Onsager's lower bound for Np²⁰⁺

The neptunium ion Np²⁰⁺ has 73 electrons and a fixed nucleus, with H = Σᵢ(−½∇ᵢ² − 93/rᵢ) + W (continuum, nonrelativistic, atomic units), where W sums 1/rᵢⱼ over 2628 pairs. Bound its lowest energy E by replacing W with a one-electron potential.

Bounds are rounded outwards (lower ones down, upper ones up). Gaps and percentages come from the printed numbers.

The Hartree–Fock determinant [Xe] 4f¹⁴ 5d⁵ ⁶S gives E ≤ −26196. Its repulsion, 8597, is a spherical Hartree energy of 9020 less X = 423 for exchange and self-interaction. Dropping W leaves hydrogenic shells with 2, 8, 18, 32 and 13 electrons, so E ≥ −93²(2/2 + 8/8 + 18/18 + 32/32 + 13/50) ≥ −36845.

Smear each electron into a unit cloud ∝ exp(−|x − xᵢ|²/s²). By Newton's theorem two clouds repel by at most 1/rᵢⱼ, and the 73 clouds minus any screening charge σ have positive Coulomb energy, a square that we drop. If σ is a sum of Gaussians with charges q and radii a,

W ≥ Σᵢu(rᵢ) − D,  u(r) = Σq erf(r/√(a² + s²))/r − 1/(√(2π)s),  D = ΣΣqq′/√(π(a² + a′²)).

The electrons are now independent, so E is at least the sum of the 73 lowest levels of −½∇² − 93/r + u, less D. One Gaussian, with q = 60.6, a = 0.19 and s = 0.051, makes u = 60.6 erf(r/√0.038701)/r − 1/(0.051√(2π)) and D = 60.6²/(0.19√(2π)) ≤ 7710.85. Sturm counts bound the levels from below, per electron: 1s² −3985.78, 2s² −755.23, 2p⁶ −751.38, 3s² −201.66, 3p⁶ −195.14, 3d¹⁰ −181.02, 4s² −75.07, 4p⁶ −70.62, 4d¹⁰ −61.09, 4f¹⁴ −45.18, 5s² −43.72, 5p⁶ −41.79, 5d⁵ −37.89, so E ≥ −19719.57 − 7710.85 ≥ −27431.

Mean radii run from 0.016 to 0.78, so let each electron take, at each r, the allowed s that makes u largest. Each row refits the parameters (the first four rows start from the later ones), and its gap is measured from −26196.

Gaussians in σ | total charge | allowed widths | E ≥ | gap | gap/X | seconds
1 | 60.6 | 0.051 | −27431 | 1235 | 2.92 | 1
5 | 73.01 | 0.041 | −27005 | 809 | 1.91 | 1
4 | 73 | 0.024, 0.079 | −26742 | 546 | 1.29 | 2
5 | 73.17 | 0.019, 0.043, 0.1 | −26675 | 479 | 1.13 | 2
1 | 58.1 | all | −27208 | 1012 | 2.39 | 0.9
2 | 68.4 | all | −26664 | 468 | 1.11 | 1
3 | 71.1 | all | −26615 | 419 | 0.991 | 2
4 | 72.8 | all | −26606 | 410 | 0.969 | 3
5 | 72.9 | all | −26605 | 409 | 0.967 | 4

Of the first row's gap, more Gaussians alone remove 34%, free widths alone 18%, and both 67%.

With the single width 0.041, (q, a) = (0.81, 0.042), (4.6, 0.051), (14.9, 0.099), (32.9, 0.26), (19.8, 0.58) gives D ≤ 8558.40 and, per electron, the lower bounds 1s² −3907.29, 2s² −706.59, 2p⁶ −695.11, 3s² −193.00, 3p⁶ −183.98, 3d¹⁰ −163.60, 4s² −65.43, 4p⁶ −60.90, 4d¹⁰ −51.54, 4f¹⁴ −38.11, 5s² −31.91, 5p⁶ −30.04, 5d⁵ −26.49, so E ≥ −18446.01 − 8558.40 ≥ −27005.

The last row's (q, a) = (1.6, 0.015), (5.1, 0.042), (14, 0.1), (33.1, 0.26), (19.1, 0.59) gives D ≤ 8908.75 (the unrounded sum of self-energies near 68.1, 247, 782, 1681, 247 and cross terms near 206, 250, 229, 58.4, 743, 723, 186, 1877, 504, 1106). At a few radii, with one term for each Gaussian and the smeared electron's self-energy last, adding the terms as rounded:

r | best s | u(r) | screened charge 93 − ru
0.01 | 0.011 | 88 + 130 + 157 + 143 + 37 − 36 = 519 | 87.8
0.03 | 0.017 | 50 + 111 + 151 + 143 + 36 − 23 = 468 | 79.0
0.1 | 0.036 | 16.0 + 50.5 + 114.3 + 135.7 + 36.1 − 11.1 = 341.5 | 58.9
0.3 | 0.084 | 5.3 + 17.0 + 46.6 + 97.0 + 33.3 − 4.7 = 194.5 | 34.7
1 | 0.34 | 1.60 + 5.10 + 14.00 + 33.07 + 18.38 − 1.17 = 70.98 | 22.0

Its lowest levels, beside those of the bare nucleus:

subshell | electrons | −93²/2n² | level ≥ | running sum
1s | 2 | −4325 | −3821.71 | −7643.42
2s | 2 | −1081 | −683.21 | −9009.84
2p | 6 | −1081 | −663.67 | −12991.86
3s | 2 | −481 | −187.04 | −13365.94
3p | 6 | −481 | −177.08 | −14428.42
3d | 10 | −481 | −157.97 | −16008.12
4s | 2 | −270 | −60.38 | −16128.88
4p | 6 | −270 | −55.67 | −16462.90
4d | 10 | −270 | −46.72 | −16930.10
4f | 14 | −270 | −34.27 | −17409.88
5s | 2 | −173 | −25.03 | −17459.94
5p | 6 | −173 | −23.04 | −17598.18
5d | 5 | −173 | −19.42 | −17695.28

So E ≥ −17695.28 − 8908.75 ≥ −26605, and the gap of 409 is 1.6% of the upper bound's size and 4.8% of the repulsion. Deleting each Gaussian in turn, without refitting, costs 65, 309, 1071, 2054 and 266.

Evaluating each step in the determinant splits the gap (uncertified):

source | first row | last row
smearing | 523 | 177
square: clouds about their mean | 305 | 227
square: that mean minus σ | 333 | 1
the rest: orbital relaxation, mesh and rounding | 74 | 4

The hole energy, u minus the potential of σ, stands in for exchange. Per electron:

orbital | ⟨r⟩ | s there | exchange | hole energy | ratio
1s | 0.016 | 0.013 | −32.8 | −50.3 | 1.5
2s | 0.068 | 0.028 | −13.7 | −23.9 | 1.7
2p | 0.057 | 0.025 | −13.7 | −26.4 | 1.9
3s | 0.17 | 0.054 | −7.08 | −12.8 | 1.8
3p | 0.16 | 0.051 | −6.96 | −13.5 | 1.9
3d | 0.14 | 0.046 | −6.81 | −14.3 | 2.1
4s | 0.36 | 0.10 | −3.85 | −6.96 | 1.8
4p | 0.36 | 0.10 | −3.69 | −7.06 | 1.9
4d | 0.35 | 0.097 | −3.41 | −7.07 | 2.1
4f | 0.34 | 0.094 | −3.00 | −6.97 | 2.3
5s | 0.71 | 0.22 | −1.62 | −3.29 | 2.0
5p | 0.73 | 0.23 | −1.44 | −3.22 | 2.2
5d | 0.78 | 0.25 | −1.32 | −3.00 | 2.3

Summed over the determinant's electrons, hole energies overshoot exchange by 35, 97, 126, 119 and 22 in shells n = 1, 2, 3, 4 and 5. The gap is 22 times the 5d orbital's binding energy, 18.7, far too coarse for ionization energies.